Ground-state bootstrap of a loop of four Josephson junctions

Superconducting islands 1, 2 and 3 and the ground, 0, are joined by the junctions 1–0 (area 0.75), 1–3, 2–0 and 2–3 (flux phase π). A junction of the default area, 1, has capacitance C and Josephson energy 2, in units of e²/2C. H = 4nᵀc⁻¹n + V, where c is the capacitance matrix in units of C, nⱼ = −i ∂/∂φⱼ counts Cooper pairs, with no cut-off, and
  V = −1.5 cos φ₁ − 2 cos φ₂ − 2 cos(φ₁ − φ₃) + 2 cos(φ₂ − φ₃).
Bound the ground energy E₀ on both sides.

Bounds, including derived ones, are rounded outwards (lower ones down, upper ones up). Gaps and growth factors come from the printed numbers.

Here c = [1.75, 0, −1; 0, 2, −1; −1, −1, 2], so the charging energy is (48n₁² + 32n₁n₂ + 64n₁n₃ + 40n₂² + 56n₂n₃ + 56n₃²)/13. The ground state is invariant under (φ₁, φ₂, φ₃) → (−φ₁, −φ₂, −φ₃). For an angle θ, write i[H, θ] = 2κm with [θ, m] = i, and V′ = i[m, V]. The stationarity of m sin tθ is the recursion 2κt⟨m cos tθ m⟩ = ⟨V′ sin tθ⟩ − ½κt³⟨cos tθ⟩. For instance, at t = 1:
  θ = φ₁: κ = 48/13, m = (3n₁ + n₂ + 2n₃)/3, V′ = (9 sin φ₁ + 4 sin φ₂ + 4 sin(φ₁ − φ₃) + 4 sin(φ₂ − φ₃))/6
    ⟨m cos θ m⟩ = (117 − 288⟨cos φ₁⟩ + 52⟨cos φ₃⟩ − 117⟨cos 2φ₁⟩ − 52⟨cos(φ₁ + φ₂)⟩ + 52⟨cos(φ₁ − φ₂)⟩ − 52⟨cos(2φ₁ − φ₃)⟩ − 52⟨cos(φ₁ + φ₂ − φ₃)⟩ + 52⟨cos(φ₁ − φ₂ + φ₃)⟩)/1152
  θ = φ₁ − φ₃: κ = 40/13, m = 0.4n₁ − 0.3n₂ − 0.6n₃, V′ = 0.6 sin φ₁ − 0.6 sin φ₂ + 2 sin(φ₁ − φ₃) − 0.6 sin(φ₂ − φ₃)
    ⟨m cos θ m⟩ = (130 + 39⟨cos φ₃⟩ − 200⟨cos(φ₁ − φ₃)⟩ − 39⟨cos(φ₁ − φ₂)⟩ − 39⟨cos(2φ₁ − φ₃)⟩ + 39⟨cos(φ₁ + φ₂ − φ₃)⟩ − 39⟨cos(φ₁ − φ₂ − φ₃)⟩ − 130⟨cos(2φ₁ − 2φ₃)⟩ + 39⟨cos(φ₁ + φ₂ − 2φ₃)⟩)/800

For a real periodic F, H is the local energy ε = (H exp F)/exp F plus a positive form in the operators ∂ⱼ − ∂ⱼF. Take
  F = 0.3 cos φ₁ + 0.4 cos φ₂ + 0.4 cos(φ₁ − φ₃) − 0.4 cos(φ₂ − φ₃)
  ∂₁F = −0.3 sin φ₁ − 0.4 sin(φ₁ − φ₃)
  ∂₂F = −0.4 sin φ₂ + 0.4 sin(φ₂ − φ₃)
  ∂₃F = 0.4 sin(φ₁ − φ₃) − 0.4 sin(φ₂ − φ₃)
  ε = (−588 − 255 cos φ₁ − 500 cos φ₂ + 108 cos 2φ₁ + 96 cos(φ₁ + φ₂) − 500 cos(φ₁ − φ₃) + 160 cos 2φ₂ + 500 cos(φ₂ − φ₃) + 96 cos(2φ₁ − φ₃) − 96 cos(φ₁ − φ₂ + φ₃) + 96 cos(φ₁ − φ₂ − φ₃) − 96 cos(2φ₂ − φ₃) + 160 cos(2φ₁ − 2φ₃) − 96 cos(φ₁ + φ₂ − 2φ₃) + 160 cos(2φ₂ − 2φ₃))/650
A sum of squares proves ε ≥ −2.36, so E₀ ≥ −2.36.

At level L, an operator O combines products of up to L of V's exponentials, and of up to L − 1 with one nⱼ. Every state has ⟨O†O⟩ ≥ 0, and the ground state is stationary and has ⟨O†[H, O]⟩ ≥ 0 too. The least and greatest ⟨H⟩ that they allow bound E₀, by exactly checked semidefinite duals. The gap is from the lower bound to the best trial energy, relative to the energy gained from V, −E₀ ≈ 1.70.

L | operators | lower, from ⟨O†O⟩ alone | lower | upper | gap | seconds
1 | 12 | −2.33 | −1.96 | none | 0.15 | 0.1
2 | 62 | −1.735 | −1.7093 | 0.05 | 0.0045 | 5

Trial states give E₀ ≤ −0.85 (a product state) and E₀ ≤ −1.7017 (all |nⱼ| ≤ 9). The bootstrap's upper bound can't pass about −1.13, the ground energy with n shifted by (0.5, 0, 0), whose commutators are the same. With constraints left out at level 2:

restriction | lower | distance from the best trial energy grows by
no exponential multiplies an nⱼ | −1.750 | ×6.4
only multiples of one term's angle | −1.722 | ×2.7
no product of two exponentials | −1.761 | ×7.8
no new operator uses φ₂ | −1.761 | ×7.8
no new operator uses φ₂ − φ₃ | −1.761 | ×7.8

The constraints bound other means too. The last two columns are uncertified.

mean of | certified at level 2, with ⟨H⟩ ≤ the trial energy | an optimum of ⟨O†O⟩ ≥ 0 at level 1 | product state
cos φ₁ | [0.171, 0.226] | 0.29 | 0.32
cos(φ₁ − φ₃) | [0.385, 0.450] | 0.49 | −0.029
cos φ₂ | [0.385, 0.450] | 0.49 | 0.52
cos(φ₂ − φ₃) | [−0.450, −0.385] | −0.49 | −0.047
n₁² | [0.123, 0.156] | 0.13 | 0.055
n₁n₂ | [−0.0028, 0.0028] | 0 within 10⁻⁴ | 0 within 10⁻⁴
n₃² | [0.192, 0.233] | 0.19 | 0.0042

O = 0.8 sin φ₁ − sin φ₂ − sin(φ₁ − φ₃) − sin(φ₂ − φ₃) has zero mean, ⟨O[H, O]⟩ ≤ 5.474 and ⟨O²⟩ ≥ 2.364, so E₁ − E₀ ≤ 2.316 (diagonalization gives 1.969). With a flux phase of 0 on junction 2–3 instead, level 2 and a trial state put E₀ in [−2.314, −2.282], lower by at least 0.572. Second-order perturbation theory gives −2.255, which is provably too low. The harmonic approximation min V + ½Σω, with min V ≈ −5.346 and ω ≈ 3.07, 3.50, 3.50, gives −0.311, which is provably too high.